Charge transfer with three strictly correlated electrons on 9 sites of a simple cubic lattice

A finite lattice model has three electrons, at most one per site. The sites are A (0,0,0), B (1,0,0), C (5,0,0), D (6,0,0), E (5,0,1), F (6,0,1), G (5,1,1), H (6,1,1), J (5,1,2). The Coulomb pair energy 100/r is rounded to w = 100, 71, 58, 45, 41, 25, 24, 24, 22, 20, 20, 19, 18, 17, 16, 16 at squared distances r² = 1, 2, 3, 5, 6, 16, 17, 18, 21, 25, 26, 27, 30, 36, 37, 38. For 0 ≤ x ≤ 0.6 the mean occupations are ρ = A x, B 0.1, C 0.5, D 0.3, E 0.6 − x, F 0.3, G 0.5, H 0.3, J 0.4. A plan is a mixture of configurations (lists of occupied sites) with these means, and V(x) is the least mean repulsion of any plan.

The pair energies are
    B  C   D   E   F   G   H   J
A 100 20  17  20  16  19  16  18
B     25  20  24  20  24  19  22
C        100 100  71  71  58  45
D             71 100  58  71  41
E                100 100  71  71
F                     71 100  58
G                        100 100
H                             71

Lower bounds. For a potential u on the sites, let c be the least of repulsion minus summed u over the 84 configurations. Averaging over a plan gives V(x) ≥ c + Σ u_i ρ_i(x), a line of slope u_A − u_E. Each u below is optimal at the stated x, and a configuration that attains c is in brackets.
1. At x = 0, u = (0, 9, 123, 90, 162, 113, 154, 120, 108) has c = 139 − 316 = −177 (AEG) and Σuρ = 376.7 − 162x, so V ≥ 199.7 − 162x.
2. At x = 0.6, u = (0, 8, 95, 79, 107, 91, 107, 91, 80) has c = 110 − 202 = −92 (ACG) and Σuρ = 276.3 − 107x, so V ≥ 184.3 − 107x.
3. Lines 1 and 2 cross at x = 0.28, where u = (0, 8, 107, 91, 135, 103, 142, 110, 96) has c = 110 − 249 = −139 (ACG) and Σuρ = 335.9 − 135x, so V ≥ 196.9 − 135x.
4. Lines 1 and 3 cross at x ≈ 0.10, where u = (0, 7, 107, 90, 136, 103, 142, 110, 96) has c = 110 − 249 = −139 (ACG) and Σuρ = 336.1 − 136x, so V ≥ 197.1 − 136x.
5. Lines 2 and 3 cross at x = 0.45, where u = (0, 7, 107, 91, 128, 103, 127, 103, 88) has c = 110 − 234 = −124 (ACG) and Σuρ = 318.8 − 128x, so V ≥ 194.8 − 128x.

Upper bounds. At both ends, and wherever the highest line changes, a plan attains it:
x = 0: 0.3 CFG + 0.2 DEG + 0.1 BEH + 0.1 CEJ + 0.1 CHJ + 0.1 DEJ + 0.1 EHJ costs 0.3·213 + 0.2·229 + 0.1·114 + 0.1·216 + 0.1·174 + 0.1·183 + 0.1·213 = 199.7.
Lines 1 and 4, x = 2.6/26 = 0.1: 0.3 CFG + 0.2 CHJ + 0.2 DEJ + 0.1 AEG + 0.1 BEH + 0.1 DEG costs 0.3·213 + 0.2·174 + 0.2·183 + 0.1·139 + 0.1·114 + 0.1·229 = 183.5.
Lines 4 and 3, x = 0.2: 0.2 CFG + 0.2 CHJ + 0.2 DEJ + 0.1 ACG + 0.1 AFG + 0.1 BEH + 0.1 DEG costs 0.2·213 + 0.2·174 + 0.2·183 + 0.1·110 + 0.1·106 + 0.1·114 + 0.1·229 = 169.9.
Lines 3 and 5, x = 2.1/7 = 0.3: 0.2 CFG + 0.2 CHJ + 0.2 DEJ + 0.1 ACG + 0.1 ADG + 0.1 AFG + 0.1 BEH costs 0.2·213 + 0.2·174 + 0.2·183 + 0.1·110 + 0.1·94 + 0.1·106 + 0.1·114 = 156.4.
Lines 5 and 2, x = 10.5/21 = 0.5: 0.3 ADG + 0.2 CFJ + 0.2 CHJ + 0.1 ACG + 0.1 AFG + 0.1 BEH costs 0.3·94 + 0.2·174 + 0.2·174 + 0.1·110 + 0.1·106 + 0.1·114 = 130.8.
x = 0.6: 0.2 ADG + 0.2 AFG + 0.2 CHJ + 0.1 ACH + 0.1 ACJ + 0.1 BDG + 0.1 CFJ costs 0.2·94 + 0.2·106 + 0.2·174 + 0.1·94 + 0.1·83 + 0.1·102 + 0.1·174 = 120.1.
Mixing neighbouring plans attains it in between, so V is exact throughout. Its greatest sag below its end-to-end chord is 3.5, and relative to that the largest gap was 136% with 2 lines and 30% with 3 or 4.

At a kink two potentials are optimal, so their difference stops a combination of counts n from fluctuating:
x | slope | in every optimal plan
0.1 | −162 → −136 | 6n(AD) + 5n(B) + n(FH) − 2n(C) − 7n(E) = −1, and also n(CE) = 1
0.2 | −136 → −135 | n(BD) − n(E) = 0
0.3 | −135 → −128 | 15n(G) + 8n(J) + 7n(EH) + n(B) = 15
0.5 | −128 → −107 | 13n(B) + 12n(A) + 4n(J) − 8n(G) − 9n(E) = 4, and also n(ABJ) = 1
For any bias b between −162 and −136, V(x) − bx is least at x = 0.1.